Critical couplings of the finite-range well 2/r − 1 in four dimensions, from Birman–Schwinger traces

In the continuum in four dimensions, H = −∇² − g v(r) (ħ = 1, mass ½), with v(r) = 2/r − 1 for r < 1 and v = 0 beyond. Bound states with ℓ = 0 appear at couplings g₁ < g₂ < …. Bound the first two from the sums Tₙ = Σⱼ gⱼ⁻ⁿ, then repeat for ℓ = 1 and for ℓ = 2.

Bounds are rounded outwards (lower ones down, upper ones up). Percentages come from the printed numbers.

At zero energy the radial function is f, with f″ + 3f′/r = −g v f and f(0) = 1. It joins 1/r² at r = 1 when the Jost function D(g) = f(1) + f′(1)/2 vanishes. In f = Σ(−g)ⁿfₙ, with f₀ = 1, the step from v fₙ to fₙ₊₁ turns r^p into r^(p+2)/((p + 2)(p + 4)). With D = Σ(−g)ⁿdₙ, so that dₙ₊₁ = ∫₀¹ r v fₙ dr/2:

v f₀ = 2/r − 1
f₁ = 2r/3 − r²/8
d₁ = 1 − 1/4 = 3/4 = 0.75
v f₁ = 4/3 − 11r/12 + r²/8
f₂ = r²/6 − 11r³/180 + r⁴/192
d₂ = 1/3 − 11/72 + 1/64 = 113/576 ≈ 0.1961806
v f₂ = r/3 − 13r²/45 + 103r³/1440 − r⁴/192
f₃ = r³/45 − 13r⁴/1080 + 103r⁵/50400 − r⁶/9216
d₃ = 1/18 − 13/360 + 103/14400 − 1/2304 = 1507/57600 ≈ 0.02616319
v f₃ = 2r²/45 − 5r³/108 + 1219r⁴/75600 − 1823r⁵/806400 + r⁶/9216
f₄ = r⁴/540 − r⁵/756 + 1219r⁶/3628800 − 1823r⁷/50803200 + r⁸/737280
d₄ = 1/180 − 1/216 + 1219/907200 − 1823/11289600 + 1/147456 ≈ 0.002114926
d₅ ≈ 0.0001146579, d₆ ≈ 4.456962×10⁻⁶

Decimals are shown rounded, and later steps use unrounded values. D is the determinant Π(1 − g/gⱼ) of a positive kernel, so T₁ = d₁, T₂ = d₁T₁ − 2d₂, and so on by Newton's identities:

T₂ = 9/16 − 113/288 = 49/288 ≈ 0.1701389
T₃ = 49/384 − 113/768 + 1507/19200 = 283/4800 ≈ 0.05895833
T₄ = 283/6400 − 5537/165888 + 1507/76800 − 3438241/406425600 = 1788557/81285120 ≈ 0.02200350
T₅ ≈ 0.008374617, T₆ ≈ 0.003206263

Positivity means Tₙ^(−1/n) < g₁ < Tₙ₋₁/Tₙ. By Bonferroni's inequalities, the first zero of D cut off at order n is a lower bound for odd n and an upper one for even n. A validated node count gives 2.604737 < g₁ < 2.604738, and brackets give each printed bound's relative error, from the middle of that interval.

n | Tₙ^(−1/n) | Tₙ₋₁/Tₙ | zero at order n
1 | 1.33 (49%) | none | 1.33 (49%)
2 | 2.42 (7.1%) | 4.41 (69%) | none
3 | 2.569 (1.4%) | 2.89 (11%) | 2.27 (13%)
4 | 2.5964 (0.32%) | 2.680 (2.9%) | 2.73 (4.8%)
5 | 2.6025 (0.086%) | 2.628 (0.89%) | 2.5953 (0.36%)
6 | 2.60415 (0.023%) | 2.6120 (0.28%) | 2.60549 (0.029%)

Four traces also define a 2×2 Ritz problem, (T₁ − gT₂)(T₃ − gT₄) = (T₂ − gT₃)², or g² − 24.18665g + 57.07574 = 0. Its roots G₁ ≈ 2.6502 and G₂ ≈ 21.536 give g₁ ≤ 2.651, 1.6 times closer than T₃/T₄, and g₂ ≤ 21.6. Taking G₂⁻⁴ ≈ 4.65×10⁻⁶ out of T₄ raises that trace's bound from 2.59643 to g₁ ≥ 2.59656, which removes 1.6% of its error. Taking G₁⁻² ≈ 0.14238 out of T₂ gives g₂ ≥ 6.00, which is 24% below the node count's g₂ ≈ 7.8594.

For ℓ = 1, the divisor is (p + 2)(p + 6) and D = f(1) + f′(1)/4:
v f₀ = 2/r − 1
f₁ = 2r/5 − r²/12
d₁ = 1/2 − 1/8 = 3/8 = 0.375
v f₁ = 4/5 − 17r/30 + r²/12
f₂ = r²/15 − 17r³/630 + r⁴/384
d₂ = 1/10 − 17/360 + 1/192 = 167/2880 ≈ 0.05798611
v f₂ = 2r/15 − 38r²/315 + 649r³/20160 − r⁴/384
f₃ = 2r³/315 − 19r⁴/5040 + 649r⁵/907200 − r⁶/23040
d₃ = 1/90 − 19/2520 + 649/403200 − 1/9216 = 909/179200 ≈ 0.005072545
d₄ ≈ 0.0002886053
T₂ = 9/64 − 167/1440 = 71/2880 ≈ 0.02465278
T₃ = 71/7680 − 167/7680 + 2727/179200 = 487/179200 ≈ 0.002717634
T₄ = 1461/1433600 − 11857/8294400 + 2727/1433600 − 1407559/1219276800 = 102839/304819200 ≈ 0.0003373770
Then g² − (3237840/50687)g + 3196800/7241 = 0, so 7.37 ≤ g₁ ≤ 7.89 and, from T₃, 11.3 ≤ g₂ ≤ 56.0.

For ℓ = 2, the divisor is (p + 2)(p + 8) and D = f(1) + f′(1)/6:
v f₀ = 2/r − 1
f₁ = 2r/7 − r²/16
d₁ = 1/3 − 1/12 = 1/4 = 0.25
v f₁ = 4/7 − 23r/56 + r²/16
f₂ = r²/28 − 23r³/1512 + r⁴/640
d₂ = 1/21 − 23/1008 + 1/384 = 221/8064 ≈ 0.02740575
v f₂ = r/14 − 25r²/378 + 1109r³/60480 − r⁴/640
f₃ = r³/378 − 5r⁴/3024 + 1109r⁵/3326400 − r⁶/46080
d₃ = 1/252 − 25/9072 + 1109/1814400 − 1/23040 = 4307/2419200 ≈ 0.001780341
d₄ ≈ 0.00007797735
T₂ = 1/16 − 221/4032 = 31/4032 ≈ 0.007688492
T₃ = 31/16128 − 221/32256 + 4307/806400 = 83/201600 ≈ 0.0004117063
T₄ = 83/806400 − 6851/32514048 + 4307/9676800 − 4183343/13412044800 = 136231/5364817920 ≈ 0.00002539341
Then g² − 123.6823g + 1702.501 = 0, so 14.08 ≤ g₁ ≤ 15.8 and, from T₃, 18.5 ≤ g₂ ≤ 108.0.

In these two cases node counts give g₁ ≈ 7.4853 and 14.507, and g₂ ≈ 15.703 and 25.722, so g₂/g₁ goes from 3.02 to 2.10 and 1.77. Bargmann's 1/T₁ now falls short of g₁ by 64% and 72%, and T₂^(−1/2) by 15% and 21%. These intervals don't order the second ℓ = 0 level and the first ℓ = 2 level, which the node count puts at g ≈ 7.8594 and 14.507.